Keeping one direction of a positive remainder for a linear rotor in an axial field

(a) A linear rotor has H = L² + V with V = 4 cos²θ + 6 cos⁴θ, in units of its rotational constant. E₀ is its lowest energy with L_z = 2. Compare V with a solvable potential, then improve that bound by the Cauchy–Schwarz inequality.
(b) As in (a), with V = 6 cos²θ + 6 cos⁴θ.
(c) As in (a), with V = 10 cos²θ + 6 cos⁴θ.

Bounds are rounded outwards (lower ones down, upper ones up). Percentages come from the rounded numbers as printed.

(a) Writing ψ = f(θ) sin²θ e^(2iϕ) turns H into −∇² + V on f, where ∇²f = f″ + 5f′ cot θ, with weight sin⁵θ, and V gains the constant 6. With c = cos θ ∈ [−1, 1] and the constant 6 included, V = 6c⁴ + 4c² + 6.

Without V, H₀ has the levels n(n + 5), with φ = 1 at energy e₀ = 0 and a gap Δ = 6 above it. The remainder P = V − 6 is nonnegative,
  V − 6 = 6c⁴ + 4c² ≥ 0
and dropping it gives E₀ ≥ 6.

Keep instead P ≥ |Pφ⟩⟨Pφ|/⟨P⟩ and H₀ ≥ e₀ + Δ(1 − |φ⟩⟨φ|). Their sum exceeds e₀ by at least the lower eigenvalue δ of a 2 × 2 matrix on the span of φ and Pφ, with trace Δ + ⟨P²⟩/⟨P⟩ and determinant Δ⟨P⟩. Averaging over the normalized measure, ⟨cⁿ⁺²⟩/⟨cⁿ⟩ = (n + 1)/(n + 7) and odd moments vanish, so ⟨c²⟩ = 1/7, ⟨c⁴⟩ = 1/21, ⟨c⁶⟩ = 5/231 and ⟨c⁸⟩ = 5/429. Then
  ⟨P⟩ = ⟨6c⁴ + 4c²⟩ = 2/7 + 4/7 = 6/7
  ⟨P²⟩ = ⟨36c⁸ + 48c⁶ + 16c⁴⟩ = 60/143 + 80/77 + 16/21 = 6668/3003
  trace = 6 + (6668/3003)/(6/7) = 11056/1287 and determinant = 36/7
so E₀ ≥ 6 + δ = 6 + 5528/1287 − √((5528/1287)² − 36/7) > 6.647. From above, φ itself gives E₀ ≤ 6 + 6/7 = 48/7 < 6.858.

Take f = 1 − 2c²/3 + c⁴/3, so that f′ = (4c/3 − 4c³/3) sin θ. With ⟨c¹⁰⟩ = 1/143 and ⟨c¹²⟩ = 1/221 as well,
  norm = ⟨c⁸/9 − 4c⁶/9 + 10c⁴/9 − 4c²/3 + 1⟩ = 5/3861 − 20/2079 + 10/189 − 4/21 + 1 = 23084/27027
  kinetic = ⟨−16c⁸/9 + 16c⁶/3 − 16c⁴/3 + 16c²/9⟩ = −80/3861 + 80/693 − 16/63 + 16/63 = 2560/27027
  potential = ⟨2c¹²/3 − 20c¹⁰/9 + 50c⁸/9 − 56c⁶/9 + 22c⁴/3 − 4c² + 6⟩ = 2/663 − 20/1287 + 250/3861 − 40/297 + 22/63 − 4/7 + 6 = 3776/663
and E₀ ≤ (2560/27027 + 3776/663)/(23084/27027) < 6.780.

So 6.647 ≤ E₀ ≤ 6.780, a gap of 2.0% of the height above the bottom of the well. Numerically (uncertified) E₀ ≈ 6.7685. On the same scale the lower bounds 6.000 and 6.647 miss it by 11% and 1.8%, and the upper bounds 6.858 and 6.780 by 1.3% and 0.17%. The projection recovers 84% of what dropping P lost.

(b) With c = cos θ ∈ [−1, 1] and the constant 6 included, V = 6c⁴ + 6c² + 6.

Without V, H₀ has the levels n(n + 5), with φ = 1 at energy e₀ = 0 and a gap Δ = 6 above it. The remainder P = V − 6 is nonnegative,
  V − 6 = 6c⁴ + 6c² ≥ 0
and dropping it gives E₀ ≥ 6.

Averaging over the normalized measure, ⟨cⁿ⁺²⟩/⟨cⁿ⟩ = (n + 1)/(n + 7) and odd moments vanish, so ⟨c²⟩ = 1/7, ⟨c⁴⟩ = 1/21, ⟨c⁶⟩ = 5/231 and ⟨c⁸⟩ = 5/429. Then
  ⟨P⟩ = ⟨6c⁴ + 6c²⟩ = 2/7 + 6/7 = 8/7
  ⟨P²⟩ = ⟨36c⁸ + 72c⁶ + 36c⁴⟩ = 60/143 + 120/77 + 12/7 = 48/13
  trace = 6 + (48/13)/(8/7) = 120/13 and determinant = 48/7
so E₀ ≥ 6 + δ = 6 + 60/13 − √((60/13)² − 48/7) > 6.81477. From above, φ itself gives E₀ ≤ 6 + 8/7 = 50/7 < 7.14286.

Take f = 1 − c²/2, so that f′ = c sin θ. With the same moments,
  norm = ⟨c⁴/4 − c² + 1⟩ = 1/84 − 1/7 + 1 = 73/84
  kinetic = ⟨−c⁴ + c²⟩ = −1/21 + 1/7 = 2/21
  potential = ⟨3c⁸/2 − 9c⁶/2 + 3c⁴/2 + 6⟩ = 5/286 − 15/154 + 1/14 + 6 = 11995/2002
and E₀ ≤ (2/21 + 11995/2002)/(73/84) = 73114/10439 < 7.00393.

So 6.81477 ≤ E₀ ≤ 7.00393, a gap of 2.7% of the height above the bottom of the well. Numerically (uncertified) E₀ ≈ 7.003846. On the same scale the lower bounds 6.00000 and 6.81477 miss it by 14% and 2.7%, and the upper bounds 7.14286 and 7.00393 by 2.0% and 0.0012%. The projection recovers 81% of what dropping P lost.

(c) With c = cos θ ∈ [−1, 1] and the constant 6 included, V = 6c⁴ + 10c² + 6.

Without V, H₀ has the levels n(n + 5), with φ = 1 at energy e₀ = 0 and a gap Δ = 6 above it. The remainder P = V − 6 is nonnegative,
  V − 6 = 6c⁴ + 10c² ≥ 0
and dropping it gives E₀ ≥ 6.

Averaging over the normalized measure, ⟨cⁿ⁺²⟩/⟨cⁿ⟩ = (n + 1)/(n + 7) and odd moments vanish, so ⟨c²⟩ = 1/7, ⟨c⁴⟩ = 1/21, ⟨c⁶⟩ = 5/231 and ⟨c⁸⟩ = 5/429. Then
  ⟨P⟩ = ⟨6c⁴ + 10c²⟩ = 2/7 + 10/7 = 12/7
  ⟨P²⟩ = ⟨36c⁸ + 120c⁶ + 100c⁴⟩ = 60/143 + 200/77 + 100/21 = 23360/3003
  trace = 6 + (23360/3003)/(12/7) = 13562/1287 and determinant = 72/7
so E₀ ≥ 6 + δ = 6 + 6781/1287 − √((6781/1287)² − 72/7) > 7.088. From above, φ itself gives E₀ ≤ 6 + 12/7 = 54/7 < 7.715.

Take f = 1 − c²/2 − c⁴/2, so that f′ = (2c³ + c) sin θ. With ⟨c¹⁰⟩ = 1/143 and ⟨c¹²⟩ = 1/221 as well,
  norm = ⟨c⁸/4 + c⁶/2 − 3c⁴/4 − c² + 1⟩ = 5/1716 + 5/462 − 1/28 − 1/7 + 1 = 76/91
  kinetic = ⟨−4c⁸ + 3c⁴ + c²⟩ = −20/429 + 1/7 + 1/7 = 718/3003
  potential = ⟨3c¹²/2 + 11c¹⁰/2 + 2c⁸ − 21c⁶/2 − 17c⁴/2 + 4c² + 6⟩ = 3/442 + 1/26 + 10/429 − 5/22 − 17/42 + 4/7 + 6 = 43816/7293
and E₀ ≤ (718/3003 + 43816/7293)/(76/91) = 53153/7106 < 7.481.

So 7.088 ≤ E₀ ≤ 7.481, a gap of 5.3% of the height above the bottom of the well. Numerically (uncertified) E₀ ≈ 7.4471. On the same scale the lower bounds 6.000 and 7.088 miss it by 19% and 4.8%, and the upper bounds 7.715 and 7.481 by 3.6% and 0.46%. The projection recovers 75% of what dropping P lost.